Bounds along a uniform stretch of B₃¹³⁺ (isosceles triangle with apex angle 120°)

Two electrons move in the continuum around fixed nuclei: B(1) and B(3) are each a distance R from B(2), at an angle of 120°. In atomic units Ĥ = h₁ + h₂ + 1/r₁₂ + 64.4337…/R, with h = −∇²/2 − 5/r_B(1) − 5/r_B(2) − 5/r_B(3), and the last term of Ĥ is the Coulomb energy among the centres. The point group is C2v, with B(1) at (0, 0.87, −0.17)R, B(2) at (0, 0, 0.33)R and B(3) at (0, −0.87, −0.17)R. Enclose the lowest singlet and triplet at R = 0.4, 0.6 and 1, and the two-electron levels between those sizes.

Bounds are rounded outwards (lower ones down, upper ones up), with a²L rounded down and the tangents' coefficients up. Gaps come from the printed numbers.

Certified lower bounds on the lowest few levels of h are:

R | 1a₁ | 1b₂ | 2a₁ | 3a₁ | 1b₁
0.4 | −38.928 | −29.328 | −22.911 | −16.898 | −18.940
0.6 | −30.381 | −25.326 | −22.413 | −15.260 | −15.842
1 | −22.790 | −20.533 | −20.192 | −12.390 | −12.087

The electrons' repulsion is positive, so filling those levels gives a lower bound, called bare. Bazley's bound restores part of the repulsion, by the Cauchy–Schwarz inequality 1/r₁₂ ≥ (Q r₁₂ Q)⁻¹ on a set Q of orbital pairs. Correlated Gaussians give the upper bound. If that lies below Bazley's bound ρ on the next level of the same symmetry (or a later one, if several are treated together), their residual, weighted by the inverse kinetic energy, gives a third lower bound (Temple and Lehmann). The lowest singlet has no node and so is totally symmetric, while for other spins the lower bounds are taken over every symmetry and Gaussians are tried in the likeliest. The leading configurations' weights are uncertified. These first tables omit the Coulomb energy among the centres, and give in brackets the gap to the upper bound as a share of the trial function's mean electron repulsion W.

R | lowest singlet found | W | bare | Bazley | ρ | best enclosure
0.4 | ¹A₁ (1a₁)² over 99% | 3.057 | −77.856 | −74.874 (7.1%) | −59.2 | [−74.6558107, −74.6557599] (0.0017%)
0.6 | ¹A₁ (1a₁)² 98% | 2.398 | −60.762 | −58.354 (6.9%) | −50.57 | [−58.188083, −58.187950] (0.0055%)
1 | ¹A₁ (1a₁)² 83%, 1a₁ 2a₁ 15% | 1.791 | −45.580 | −43.430 (9.9%) | −41.36 | [−43.252878, −43.252296] (0.032%)

R | lowest triplet found | W | bare | Bazley | ρ | best enclosure
0.4 | ³B₂ 1a₁ 1b₂ over 99% | 1.879 | −68.256 | −66.379 (3.7%) | −50.53 | [−66.3093789, −66.3093208] (0.0031%)
0.6 | ³B₂ 1a₁ 1b₂ over 99% | 1.416 | −55.707 | −54.282 (2.5%) | −46.5 | [−54.246619, −54.246506] (0.0080%)
1 | ³B₂ 1a₁ 1b₂ over 99% | 0.967 | −43.323 | −42.344 (7.0%) | −40.06 | [−42.276519, −42.276114] (0.042%)

R | triplet − singlet with Bazley's bounds | with the best
0.4 | [8.2767599, 8.5646792] | [8.3463810, 8.3464899]
0.6 | [3.905950, 4.107494] | [3.941331, 3.941577]
1 | [0.908296, 1.153886] | [0.975777, 0.976764]

Scaling lengths by R turns R²Ĥ into a kinetic energy plus R times a fixed potential, so for the total energy R²E is concave. At each size a, adding the centres' unrounded energy gives totals L ≤ E ≤ U. Chords of a²L bound R²E from below, and the trial function, of kinetic energy T, gives the tangent a²T + a(U − T)R from above. U is raised by 0.0001, which covers the rounding of T for R ≥ a/2.

a | singlet [L, U] | T | a²L | tangent | halfway to the next size
0.4 | [86.4285, 86.4288] | 29.3959 | 13.8285 | 4.7034 + 22.8132R | E(0.5) ∈ [63.0, 64.5]
0.6 | [49.2015, 49.2018] | 22.4260 | 17.7125 | 8.0734 + 16.0655R | E(0.8) ∈ [30.3, 32.7]
1 | [21.1808, 21.1816] | 20.6798 | 21.1808 | 20.6798 + 0.5018R | —

a | triplet [L, U] | T | a²L | tangent | halfway to the next size
0.4 | [94.7750, 94.7752] | 35.1368 | 15.1640 | 5.6219 + 23.8554R | E(0.5) ∈ [68.5, 70.2]
0.6 | [53.1429, 53.1432] | 26.5669 | 19.1314 | 9.5641 + 15.9458R | E(0.8) ∈ [32.2, 34.9]
1 | [22.1572, 22.1578] | 23.7529 | 22.1572 | 23.7529 − 1.5951R | —